A two-dimensional exciton near a dielectric interface

At the distance d = 0.5 begins a medium with 1/9 times the permittivity, so v = 1/r + 0.8/√(r² + 1). In excitonic units the relative motion in the continuum plane has H = −½∇² + V, with V = −v. Enclose E, the lowest level with angular momentum m = 3.

Bounds are rounded outwards (lower ones down, upper ones up), and coefficients so as to lower each tangent and raise the parabola. Gaps and percentages come from the printed numbers.

On radial functions, with measure r dr, H = −½(d²/dr² + (1/r)d/dr) + 4.5/r² + V. Near 0, v ≈ 1/r + 0.8, and far out v ≈ 1.8/r − 0.4/r³. Since V ≥ −1.8/r, the Coulomb level with no nodes, n = 7/2, gives E ≥ −1.8²/(2·3.5²) = −162/1225. V is convex in 1/r, so it lies above its tangent at r = 7, −0.0023 − 1.777/r. Hence E ≥ −0.0023 − 1.777²/(2·3.5²) ≥ −0.1312. V is concave in r², so it lies below the parabola −0.2986 + 0.001225r² that touches at r = 9. Its frequency is ω = √0.00245, so E ≤ −0.2986 + 4ω ≤ −0.1006.

The positive function ψ = r³ (r + 0.19)^(0.038) exp(−0.51r) has
  Hψ/ψ = V − 0.13005 + 1.085/r + 0.71938/(r + 0.19) + 0.018278/(r + 0.19)².
Interval arithmetic shows that this exceeds −0.132 everywhere, so by Barta's theorem E does too.
Some values, each from the unrounded v:
r | r·v | V | tangent | parabola | Hψ/ψ
0.2 | 1.16 | −5.78 | −8.89 | −0.299 | 1.48
0.8 | 1.50 | −1.87 | −2.22 | −0.298 | 0.0968
2 | 1.72 | −0.858 | −0.891 | −0.294 | −0.113
4 | 1.78 | −0.444 | −0.447 | −0.279 | −0.130
6 | 1.79 | −0.298 | −0.298 | −0.255 | −0.131
8 | 1.79 | −0.224 | −0.224 | −0.220 | −0.131
10 | 1.80 | −0.180 | −0.180 | −0.176 | −0.130
20 | 1.80 | −0.0900 | −0.0912 | 0.191 | −0.130
40 | 1.80 | −0.0450 | −0.0467 | 1.66 | −0.130

Temple's E ≥ ⟨H⟩ − variance/(ρ − ⟨H⟩) needs a floor ρ under all but one level of m = 3. The tangent at r = 12, with n = 9/2, gives −0.0005 − 1.792²/(2·4.5²) ≥ −0.0798. That is used as ρ. The trial φ = r³ (1 + (117/350)r)exp(−0.62r) has Hφ = r³ (1777/4375 − (112437/1750000)r)exp(−0.62r) + (V + 1/r)φ, so ⟨H⟩ ≈ 0.1355 − 0.2655 = −0.1300, the first term being kinetic, with variance 4.43e-5. Subtracting 4.43e-5/0.0502 gives E ≥ −0.1309.

Lehmann's and Ritz's bounds from r³ (1 + (α − 2/7)r)exp(−αr), with a geometric sequence of α chosen afresh in each row. The moments (uncertified) are Ritz's, and the variance is that of the mixture with the highest Temple bound. Gaps are relative to the binding at the best upper bound.
functions | first α | ratio | ⟨r⟩ | ⟨v⟩ | variance | lower | upper | gap/binding | seconds, given the α
1 | 0.62 | – | 7.58 | 0.265 | 4.4e-5 | −0.13090 | −0.13001 | 0.0068 | 0.006
2 | 0.54 | 1.5 | 7.97 | 0.256 | 2.8e-6 | −0.130386 | −0.130337 | 3.8e-4 | 0.007
3 | 0.54 | 1.3 | 7.93 | 0.257 | 1.8e-6 | −0.130368 | −0.130351 | 1.3e-4 | 0.009
5 | 0.4 | 1.3 | 7.92 | 0.257 | 1.2e-8 | −0.13035374 | −0.13035351 | 1.8e-6 | 0.01
8 | 0.5 | 1.2 | 7.92 | 0.257 | 1.0e-8 | −0.130353579 | −0.130353557 | 1.7e-7 | 0.02

So −0.130353579 ≤ E ≤ −0.130353557. Half of the variance comes from r < 5.5 with one function, and from r < 16 with 8. Relative to the binding energy, the earlier lower bounds fall short of the best upper one by 1.5% (Coulomb), 0.65% (tangent) and 1.3% (Barta).

Some low levels:
m, level | tangent | parabola | lower | upper
0, 1 | −2.78 | −1.094 | −2.71020 | −2.71019
1, 1 | −0.613 | −0.376 | −0.57092 | −0.57091
0, 2 | −0.613 | −0.1768 | −0.51200 | −0.51199
2, 1 | −0.251 | −0.1768 | −0.24564 | −0.24563
1, 2 | −0.251 | −0.1006 | −0.22764 | −0.22763
0, 3 | −0.251 | −0.0645 | −0.21116 | −0.21115
So 2p lies at least 0.0589 below 2s, with which 1/r makes it degenerate. The first two s levels' upper bounds give binding energies in the ratio 5.3, against 9 for 1/r.